The Neumann gap of a polyomino of 17 squares

· · · · A B ·
· · · · C D ·
· · E F G H I
· J K L M N ·
O P · · Q · ·

With ∂ψ/∂n = 0 on the boundary of these 17 unit squares, the continuum −∇² has λ₁ = 0. Bound λ₂. Refine the bounds with high-order elements.

Bounds are rounded outwards (lower ones down, upper ones up). Widths come from the printed bounds.

Let m be the mean of ψ on a square. Over adjacent pairs, Σ(m − m′)² ≤ ∫|∇ψ|², and the variance within the squares is at most ∫|∇ψ|²/π². Adding the variances between and within them gives 1/λ₂ ≤ 1/a + 1/π², where a is the gap of the squares' graph Laplacian.

Dropping BD, DH, EK, FL and HN leaves a tree. Join every pair of squares by its path. By Cauchy–Schwarz, 17/a is at most the largest total length of the paths through one link.

link | smaller side | sizes | each side's summed distances to it | total length
GM | JKLMNOPQ | 8, 9 | 17, 14 | 8×9 + 9×17 + 8×14 = 337
LM | JKLOP | 5, 12 | 10, 25 | 5×12 + 12×10 + 5×25 = 305
KL | JKOP | 4, 13 | 6, 37 | 4×13 + 13×6 + 4×37 = 278
JK | JOP | 3, 14 | 3, 50 | 3×14 + 14×3 + 3×50 = 234
CG | ABCD | 4, 13 | 4, 31 | 4×13 + 13×4 + 4×31 = 228
JP | OP | 2, 15 | 1, 64 | 2×15 + 15×1 + 2×64 = 173
AC | AB | 2, 15 | 1, 45 | 2×15 + 15×1 + 2×45 = 135
FG | EF | 2, 15 | 1, 36 | 2×15 + 15×1 + 2×36 = 117
GH | HI | 2, 15 | 1, 36 | 2×15 + 15×1 + 2×36 = 117
OP | O | 1, 16 | 0, 79 | 16 + 79 = 95
AB | B | 1, 16 | 0, 60 | 16 + 60 = 76
EF | E | 1, 16 | 0, 51 | 16 + 51 = 67
HI | I | 1, 16 | 0, 51 | 16 + 51 = 67
CD | D | 1, 16 | 0, 47 | 16 + 47 = 63
MN | N | 1, 16 | 0, 39 | 16 + 39 = 55
MQ | Q | 1, 16 | 0, 39 | 16 + 39 = 55

So a ≥ 17/337 and λ₂ ≥ 0.0501. The full Laplacian has the diagonal (2, 2, 3, 3, 2, 3, 4, 4, 1, 2, 3, 3, 4, 2, 1, 2, 1). With 0.134 taken off it, the pivots are 1.87, 1.33, 2.11, 1.18, 1.87, 2.33, 2.59, 2.08, 0.385, 1.87, 1.63, 1.25, 1.32, −2.83, 0.866, 0.041, 0.0076. Only N's is negative, so a > 0.134 and λ₂ ≥ 0.132. From above, try a bilinear ψ with these corner values:

  ·   ·   ·   · −12 −12 −12   ·
  ·   ·   ·   · −10 −11 −11   ·
  ·   ·   7   4  −4  −8 −10 −10
  ·  17  11   5  −1  −6  −8 −10
 23  20  16   6  −2  −5  −7   ·
 23  22  21   ·  −4  −3   ·   ·

Summed from A to Q, ∫|∇ψ|² = (16 + 6 + 168 + 34 + 168 + 322 + 160 + 48 + 16 + 250 + 454 + 298 + 100 + 30 + 34 + 120 + 22)/6 = 1123/3, ∫ψ² = (4564 + 4764 + 2532 + 3616 + 1722 + 196 + 892 + 2328 + 3256 + 9340 + 3472 + 292 + 490 + 1536 + 17440 + 14100 + 448)/36 = 17747/9 and ∫ψ = 1/4. Without its mean, ψ gives λ₂ ≤ 0.190. On triangles of diameter h, Crouzeix–Raviart elements with Liu's correction, and conforming linear ones, give these lower and upper bounds:

h | edges | lower | upper | width/upper | time
1 | 115 | 0.150 | 0.191 | 21% | 10 ms
1/2 | 434 | 0.160 | 0.177 | 9.6% | 20 ms
1/4 | 1684 | 0.1650 | 0.1712 | 3.6% | 40 ms
1/8 | 6632 | 0.1668 | 0.1693 | 1.5% | 0.3 s (also bounding λ₃ to λ₆)

The finest mesh also proves λ₃ ≥ ρ = 0.493. For a normalized trial state u of energy Λ < ρ and a field σ with div σ = −Λu and σ·n = 0 on the walls, let η² = ∫|σ − ∇u|². Lehmann–Goerisch gives 1/λ₂ ≤ 1/Λ + ρη²/(Λ²(ρ − Λ)).

degree | triangles | η² | lower | upper Λ | width/upper | time
2 | 68 | 0.00464 | 0.1644 | 0.1713 | 4.0% | 20 ms
3 | 260, graded | 6.04×10⁻⁵ | 0.167947 | 0.1680391 | 0.055% | 50 ms
4 | 452, graded | 1.7×10⁻⁶ | 0.1679937 | 0.1679963 | 0.0015% | 0.1 s